Stacking of close-packed layers, with J₁, J₂, J₃, K and L

An infinite stack of close-packed layers has each layer in position A, B or C, unlike the one below. Let σᵢ = +1 if the step to layer i is A→B, B→C or C→A, and −1 otherwise. The energy is the sum over i of w = −J₁σᵢ₋₁σᵢ − J₂σᵢ₋₂σᵢ − J₃σᵢ₋₃σᵢ − Kσᵢ₋₃σᵢ₋₂σᵢ₋₁σᵢ − Lσᵢ₋₅σᵢ₋₄σᵢ₋₁σᵢ. Bound the least energy per layer, E₀, over all sequences, for (J₁, J₂, J₃, K, L) = (−1, 1, −1, −1, −1), (3, 1, 2, −3, −2) and (3, −2, 2, −1, −1).

Call a layer h if its two neighbours have the same position, and c otherwise. Then σ changes sign exactly at the h layers, so the letters fix every term. A sequence is a walk v → v′ on 16 states, the last four symbols, and w(x) is the cost of appending x. For any function u, u(v′) − u(v) telescopes, so E₀ ≥ min [w + u(v′) − u(v)] over all steps. Any cycle's mean cost is an upper bound, and the best u reaches the minimum mean cycle.

For (−1, 1, −1, −1, −1), no step is cheaper than appending h to cccc, so E₀ ≥ −1 + 1 − 1 − 1 − 1 = −3. Let fₖ(v) = min [w + fₖ₋₁(v′)], with f₀ = 0, be the least cost of k steps from v.

v | w(c) | w(h) | f₁ | f₂ | f₃ | f₄ | f₅ | f₆
cccc | 3 | −3 | −3 | −6 | −9 | −12 | −13 | −14
ccch | 3 | −3 | −3 | −6 | −9 | −10 | −11 | −12
cchc | −1 | 1 | −1 | −4 | −5 | −8 | −11 | −12
cchh | 3 | −3 | −3 | −6 | −7 | −8 | −9 | −10
chcc | 3 | −3 | −3 | −4 | −7 | −10 | −11 | −12
chch | 3 | −3 | −3 | −4 | −7 | −8 | −9 | −10
chhc | −1 | 1 | −1 | −2 | −3 | −6 | −9 | −10
chhh | 3 | −3 | −3 | −4 | −5 | −6 | −7 | −10
hccc | 1 | −1 | −1 | −4 | −7 | −10 | −11 | −12
hcch | 1 | −1 | −1 | −4 | −7 | −8 | −9 | −10
hchc | −3 | 3 | −3 | −6 | −7 | −10 | −13 | −14
hchh | 1 | −1 | −1 | −4 | −5 | −6 | −7 | −8
hhcc | 1 | −1 | −1 | −2 | −5 | −8 | −9 | −10
hhch | 1 | −1 | −1 | −2 | −5 | −6 | −9 | −12
hhhc | −3 | 3 | −3 | −4 | −5 | −8 | −11 | −12
hhhh | 1 | −1 | −1 | −2 | −3 | −4 | −7 | −10

Cutting the walk into free pieces of k steps gives E₀ ≥ min fₖ/k = −3, −3, −3, −3, −13/5, −7/3. Karp's algorithm finds the cycle (cchhhh) = 18R, which gives E₀ ≤ −5/3, leaving gaps of 29%, 29%, 29%, 29%, 20%, 14%. Gaps are relative to the full range of the energy per layer, from the minimum to the maximum mean cycle, 14/3. Take u = min [fₖ + (5/3)k] over k = 0 to 6. Then no excess Δ = w + u(v′) − u(v) + 5/3 is negative:

v | u | Δ(c) | Δ(h)
cccc | −16/3 | 14/3 | 0
ccch | −4 | 6 | 0
cchc | −8/3 | 0 | 10/3
cchh | −8/3 | 20/3 | 0
chcc | −10/3 | 14/3 | 0
chch | −2 | 2 | 0
chhc | −2/3 | 0 | 4/3
chhh | −4/3 | 10/3 | 0
hccc | −10/3 | 2/3 | 0
hcch | −2 | 2 | 0
hchc | −14/3 | 0 | 22/3
hchh | −2/3 | 8/3 | 0
hhcc | −4/3 | 2/3 | 0
hhch | −2 | 0 | 2
hhhc | −8/3 | 0 | 16/3
hhhh | 0 | 0 | 2/3

Δ vanishes along hhhh → hhhc → hhcc → hcch → cchh → chhh → hhhh, which repeats (cchhhh), the polytype 18R with layers ABCACACABCBCBCABAB, so E₀ = (J₁ − J₂ + J₃ + K + L)/3 = −5/3. No other cycle ties. A cheapest fault, …(cchhhh) h (cchhhh)…, pays 2/3 on hhhh → hhhh. Now vary J₂ alone. As E₀ is concave, certificates at the crossings and limits (not shown) prove the whole table.

a ground state | E₀ | range
(ch) = 4H | 2 + J₂ | J₂ ≤ −7
(cchch) = 15R | (3J₂ − 4)/5 | −7 ≤ J₂ ≤ −2
(cch) = 6H | (J₂ − 4)/3 | −2 ≤ J₂ ≤ 0
(cchhhh) = 18R | (−4 − J₂)/3 | 0 ≤ J₂ ≤ 2
(h) = 2H | −J₂ | J₂ ≥ 2

For (3, 1, 2, −3, −2), no step is cheaper than appending c to hchh, so E₀ ≥ −3 + 1 − 2 − 3 − 2 = −9.

v | w(c) | w(h) | f₁ | f₂ | f₃ | f₄ | f₅ | f₆
cccc | −1 | 1 | −1 | −4 | −9 | −12 | −17 | −22
ccch | 5 | −5 | −5 | −10 | −13 | −18 | −23 | −24
cchc | −3 | 3 | −3 | −4 | −11 | −14 | −19 | −24
cchh | −5 | 5 | −5 | −8 | −13 | −18 | −19 | −22
chcc | −1 | 1 | −1 | −6 | −7 | −10 | −15 | −18
chch | 5 | −5 | −5 | −14 | −17 | −22 | −27 | −28
chhc | −3 | 3 | −3 | −8 | −13 | −14 | −17 | −22
chhh | −5 | 5 | −5 | −12 | −17 | −22 | −23 | −26
hccc | −5 | 5 | −5 | −6 | −9 | −14 | −17 | −22
hcch | 1 | −1 | −1 | −6 | −9 | −14 | −19 | −20
hchc | −7 | 7 | −7 | −8 | −13 | −14 | −17 | −22
hchh | −9 | 9 | −9 | −12 | −17 | −22 | −23 | −26
hhcc | −5 | 5 | −5 | −10 | −11 | −14 | −19 | −22
hhch | 1 | −1 | −1 | −10 | −13 | −18 | −23 | −24
hhhc | −7 | 7 | −7 | −12 | −17 | −18 | −21 | −26
hhhh | −9 | 9 | −9 | −16 | −21 | −26 | −27 | −30

So E₀ ≥ min fₖ/k = −9, −8, −7, −13/2, −27/5, −5. Karp's algorithm finds the cycle (cccchh) = 18R, which gives E₀ ≤ −11/3, leaving gaps of 42%, 34%, 26%, 22%, 14%, 11%. Gaps are relative to the full range, 38/3. Take u = min [fₖ + (11/3)k] over k = 0 to 6. Then no excess Δ = w + u(v′) − u(v) + 11/3 is negative:

v | u | Δ(c) | Δ(h)
cccc | 0 | 8/3 | 0
ccch | −14/3 | 34/3 | 0
cchc | −2 | 8/3 | 0
cchh | −10/3 | 0 | 14/3
chcc | 0 | 4/3 | 4
chch | −26/3 | 14 | 0
chhc | −2 | 0 | 4
chhh | −22/3 | 0 | 14/3
hccc | −4/3 | 0 | 16/3
hcch | −2/3 | 10/3 | 0
hchc | −10/3 | 0 | 16/3
hchh | −22/3 | 0 | 38/3
hhcc | −8/3 | 0 | 32/3
hhch | −14/3 | 6 | 0
hhhc | −6 | 0 | 12
hhhh | −34/3 | 0 | 38/3

Δ vanishes along cchh → chhc → hhcc → hccc → cccc → ccch → cchh, which repeats (cccchh), the polytype 18R with layers ABCABCBCABCACABCAB, so E₀ = (K + L − J₁ − J₂ − J₃)/3 = −11/3. No other cycle ties. A cheapest fault, …(cccchh) ccccchh (cccchh)…, pays 8/3 on cccc → cccc. Now vary J₂ alone.

a ground state | E₀ | range
(ch) = 4H | 5 + J₂ | J₂ ≤ −31/2
(chchh) = 10H | (3J₂ − 6)/5 | −31/2 ≤ J₂ ≤ −8
(cchchhch) = 8H | (J₂ − 4)/2 | −8 ≤ J₂ ≤ −4
(chh) = 9R | (J₂ − 8)/3 | −4 ≤ J₂ ≤ −1
(cccchh) = 18R | (−10 − J₂)/3 | −1 ≤ J₂ ≤ 5
(c) = 3C | −J₂ | J₂ ≥ 5

For (3, −2, 2, −1, −1), no step is cheaper than appending c to hchh, so E₀ ≥ −3 − 2 − 2 − 1 − 1 = −9.

v | w(c) | w(h) | f₁ | f₂ | f₃ | f₄
cccc | −1 | 1 | −1 | −2 | −5 | −6
ccch | −1 | 1 | −1 | −6 | −7 | −10
cchc | 1 | −1 | −1 | −2 | −9 | −10
cchh | −7 | 7 | −7 | −8 | −11 | −14
chcc | −1 | 1 | −1 | −4 | −5 | −6
chch | −1 | 1 | −1 | −8 | −9 | −12
chhc | 1 | −1 | −1 | −4 | −7 | −8
chhh | −7 | 7 | −7 | −8 | −11 | −14
hccc | −3 | 3 | −3 | −4 | −5 | −8
hcch | −3 | 3 | −3 | −4 | −5 | −12
hchc | −1 | 1 | −1 | −2 | −7 | −8
hchh | −9 | 9 | −9 | −10 | −13 | −16
hhcc | −3 | 3 | −3 | −6 | −7 | −8
hhch | −3 | 3 | −3 | −6 | −7 | −10
hhhc | −1 | 1 | −1 | −4 | −7 | −8
hhhh | −9 | 9 | −9 | −10 | −13 | −16

So E₀ ≥ min fₖ/k = −9, −5, −13/3, −4. Karp's algorithm finds the cycle (chh) = 9R, which gives E₀ ≤ −7/3, leaving gaps of 59%, 24%, 18%, 15%. Gaps are relative to the full range, 34/3. Take u = min [fₖ + (7/3)k] over k = 0 to 4. Then no excess Δ = w + u(v′) − u(v) + 7/3 is negative:

v | u | Δ(c) | Δ(h)
cccc | 0 | 4/3 | 2
ccch | −4/3 | 2/3 | 0
cchc | −2 | 16/3 | 0
cchh | −14/3 | 0 | 28/3
chcc | 0 | 2/3 | 2/3
chch | −10/3 | 14/3 | 0
chhc | 0 | 2 | 0
chhh | −14/3 | 0 | 22/3
hccc | −2/3 | 0 | 14/3
hcch | −8/3 | 0 | 10/3
hchc | 0 | 4/3 | 0
hchh | −20/3 | 0 | 40/3
hhcc | −4/3 | 0 | 4
hhch | −4/3 | 2/3 | 0
hhhc | 0 | 0 | 2
hhhh | −20/3 | 0 | 34/3

Δ vanishes along hchh → chhc → hhch → hchh, which repeats (chh), the polytype 9R with layers ABCBCACAB, so E₀ = (J₁ + J₂ − 3J₃ + K + L)/3 = −7/3. No other cycle ties. A cheapest fault, …(chh) chchh (chh)…, pays 2/3 on hhch → hchc. Now vary K alone.

a ground state | E₀ | range
(cchh) = 12R | 1 + K | K ≤ −9/2
(chh) = 9R | (K − 6)/3 | −9/2 ≤ K ≤ −3/4
(chchh) = 10H | (−12 − K)/5 | −3/4 ≤ K ≤ 1/2
(c) = 3C | −2 − K | K ≥ 1/2